Two unequal rooms joined by one door

The hard box 0 < x < 7, 0 < y < 3 has a thin hard wall at x = 4, open for 1 < y < 2. Bound the lowest levels of the continuum −∇².

Bounds, including those on the lowest level's shift, are rounded outwards (lower ones down, upper ones up). Gaps, percentages and the shift come from the printed numbers.

Without the wall, the first levels are 58π²/441 = 1.298 and 85π²/441 = 1.902. With the door shut, the first is 25π²/144 = 1.713473. At energy E, the mode sin qy with q = mπ/3 has κ = √(q² − E), and with unit value at the wall and zero at both ends, its slope drops there by D = κ(coth 4κ + coth 3κ).

Weinstein's method lowers the levels by relaxing ψ = 0 on the wall to the single condition ∫gψ dy = 0. Take g = 1 on (0, 0.75), 4 on (0.75, 1), 4 on (2, 2.25) and 1 on (2.25, 3), so that G = ∫g sin qy dy = [1 + 3 cos(3q/4) − 4 cos(q) + 4 cos(2q) − 3 cos(9q/4) − cos(3q)]/q. At E = 1.64:

m | κ | D | G | G²/D ≤
1 | 0.73714i | −4.321 | 2.142 | −1.061
3 | 2.8687 | 5.737 | 1.833 | 0.586
5 | 5.077 | 10.15 | −1.192 | 0.140
7 | 7.218 | 14.44 | 0.306 | 0.007
9 | 9.337 | 18.67 | 1.511 | 0.123
11 | 11.45 | 22.90 | −0.542 | 0.013
13 | 13.553 | 27.11 | −0.459 | 0.008
15 | 15.656 | 31.31 | 0.907 | 0.027
17 | 17.756 | 35.51 | 0.126 | 0.001
19 | 19.855 | 39.71 | −0.314 | 0.003

The modes that the table skips have G = 0. The later terms add at most 0.011, for a total of at most −0.142. A negative total means that the constraint removes the one level below E, so λ₁ ≥ 1.64. From above, let ψ solve −∇²ψ = Eψ in each room. Across the door it is piecewise linear, with 0 at the ends and 1 at 1.5. Its transform is F = [−2 sin(q) + 4 sin(3q/2) − 2 sin(2q)]/q². At E = 1.68:

m | κ | D | F | F²D ≤
1 | 0.763791i | −9.486 | 0.4887 | −2.265
3 | 2.8617 | 5.723 | −0.4053 | 0.941
5 | 5.073 | 10.15 | 0.2723 | 0.753
7 | 7.215 | 14.43 | −0.139 | 0.279
9 | 9.335 | 18.67 | 0.045 | 0.038
11 | 11.446 | 22.89 | −0.004 | 0.001
13 | 13.55 | 27.10 | 0.003 | 0.001
15 | 15.654 | 31.31 | −0.016 | 0.009
17 | 17.755 | 35.51 | 0.0236 | 0.020
19 | 19.854 | 39.71 | −0.019 | 0.015

The modes that the table skips have F = 0. The later terms add at most 0.021, for a total of at most −0.187. This has the sign of ∫|∇ψ|² − Eψ², so λ₁ ≤ 1.68. With several functions of each kind the sums become matrices, whose negative eigenvalues count the levels. The first row below starts afresh, with a constant g on each piece of wall and a single hat function in each door, and later rows subdivide these, most finely near the wall's tips.

functions g, ψ | λ₁ | λ₂ | λ₃ | λ₄ | λ₁'s gap/shift | time
2, 1 | 1.610 to 1.677 | 2.034 to 2.120 | 3.23 to 3.43 | 4.71 to 5.01 | 125% | 0.1 s
6, 3 | 1.651 to 1.668 | 2.080 to 2.105 | 3.343 to 3.393 | 4.919 to 5.000 | 32% | 0.1 s
12, 7 | 1.6576 to 1.6617 | 2.089 to 2.096 | 3.362 to 3.375 | 4.962 to 4.991 | 7.6% | 0.2 s
26, 17 | 1.65946 to 1.65978 | 2.092 to 2.093 | 3.367 to 3.369 | 4.975 to 4.978 | 0.60% | 0.3 s

The shift of λ₁ from the shut room is 0.05369 to 0.05402, and the table divides by the first. That is 13% of what removing the wall would give, with 33% of it open.